24 + 4 unequal charges on the sphere S³ with the inverse-cube repulsion 1/r³

28 classical particles lie on the unit sphere in ℝ⁴: 24 of kind A with charge q = 1 and 4 of kind B with charge q = 2. A pair at chord distance r has the energy qq′ times 1/r³. Enclose the lowest total energy E₀.

Bounds are rounded outwards (lower ones down, upper ones up). Unless stated otherwise, gaps come from the printed bounds, and shares of the gap are rounded so that they add up.

With t = x·y = 1 − r²/2, two unit charges have f(t) = 1/(2 − 2t)^(3/2). The zonal polynomials of S³ are P₁ = t, P₂ = (4t² − 1)/3, P₃ = 2t³ − t, P₄ = (16t⁴ − 12t² + 1)/5, … By the addition theorem, Σ_ij z_i z_j P_k(t_ij) ≥ 0 for any weights z.

First take z = q. Then any h = Σ c_k P_k ≤ f with c₁, c₂, … ≥ 0 gives E₀ ≥ [1024c₀ − 40h(1)]/2, as Σq = 32 and Σq² = 40. That is the Delsarte–Yudin problem for M = 128/5 ≈ 25.6 equal particles. If their low multipoles vanished, a particle's partners would have Σ t^j = M⟨t^j⟩ − 1, with the uniform average ⟨t^j⟩, that is −1, 5.4, −1, 2.2, −1, 1, … The best h of degree m touches f at the nodes t of their Gauss or Radau rule, with weights w, and proves 20 Σ w f. The table uses the unrounded t and w.
m | t (w) | f(t) | lower bound
1 | −0.041 (24.6) | 0.3330 | 163.8
2 | −1 (4.71), 0.186 (19.89) | 0.1250, 0.4818 | 203.4
3 | −0.541 (11.45), 0.395 (13.15) | 0.1849, 0.7514 | 239.9
4 | −1 (1.5), −0.359 (12.44), 0.465 (10.67) | 0.1250, 0.2233, 0.9028 | 251.86
5 | −0.793 (4.06), −0.219 (11.13), 0.495 (9.41) | 0.1472, 0.2626, 0.9863 | 256.04

A single h touches f at the same t for all pairs, whatever their charges. Instead give pairs of the kinds a and b their own h_ab = c_ab + Σ G_k[a, b] P_k ≤ f. If the matrices G_k are positive semidefinite, each multipole term T_k = ½ Σ_ij q_i q_j G_k[a_i, a_j] P_k(t_ij) is nonnegative, and E is a constant plus Σ_pairs qq′(f − h_ab) + Σ T_k. A certificate of degree 4, checked in interval arithmetic, is
h_AA = 0.65979 + 1.2497 P₁ + 1.233 P₂ + 0.8638 P₃ + 0.3457 P₄
h_AB = 0.63089 + 1.1106 P₁ + 1.0179 P₂ + 0.6276 P₃ + 0.2144 P₄
h_BB = 0.59789 + 0.9878 P₁ + 0.8404 P₂ + 0.4585 P₃ + 0.133 P₄
The G_k pass an exact positivity test, with determinants 0.0010, 9.3×10⁻⁵, 0.0022, 1.1×10⁻⁵. The constant is qq′c_ab for each pair, less ½q² Σ_k G_k[a, a] for each particle:
E₀ ≥ 276 × 0.65979 + 192 × 0.63089 + 24 × 0.59789 − 12 × 3.6922 − 8 × 2.4197 = 253.91828.

Semidefinite programs give the best certificates. The middle columns are the dual optimum's nearest shell with at least 0.05 partners, as t (partners), and are uncertified.
degree | A around A | A around B | B around B | lower bound | seconds
1 | −0.025 (23) | −0.057 (24) | −0.089 (3) | 163.9 | 0.09
2 | 0.21 (18.19) | 0.162 (20.66) | 0.111 (1.8) | 203.7 | 0.1
4 | 0.509 (9.38) | 0.415 (11.63) | 0.31 (1.15) | 253.98 | 0.1
5 | 0.555 (7.75) | 0.438 (10.65) | 0.31 (1.28) | 259.64 | 0.1
6 | 0.549 (7.71) | 0.453 (10.9) | 0.336 (0.56) | 259.74 | 0.2
10 | 0.558 (7.64) | 0.444 (10.02) | 0.321 (1.56) | 260.11 | 0.3
18 | 0.558 (7.65) | 0.445 (9.95) | 0.323 (1.57) | 260.12 | 0.8

The best of 800 numerical descents has its nearest pairs in these ranges (up to four in a row).
pairs | t (partners) | energy of all such pairs
A around A | 0.63 to −0.37 (17.58), −0.45 to −0.93 (5.42) | 154.32
A around B | 0.52 to 0.28 (11), 0.17 (0.5), 0.02 to −0.03 (0.75), −0.15 to −0.37 (8.25) | 100.95
B around B | 0.26 (0.5), −0.24 (0.5), −0.43 (1), −0.5 (1) | 6.42
So 260.12 ≤ E₀ ≤ 261.69. Relative to the upper bound, the gap is 2.2% with a single h of degree 5, and with matrices 37% at degree 1, 22% at 2, 2.9% at 4, 0.78% at 5, 0.75% at 6, 0.60% at 10 and 0.60% at 18.

From unrounded values, the last gap comes from f − h on AA pairs (41%), f − h on AB pairs (21%), T₅ (13%), T₆ (7%) and other terms, each no larger (18% in all). In the degree-18 certificate, the top eigenvectors of G₁, G₂, …, times the charges, weight a B 1.73, 1.58, 1.38, 1.14, 0.77, −1.18 times as much as an A, against the charge ratio 2.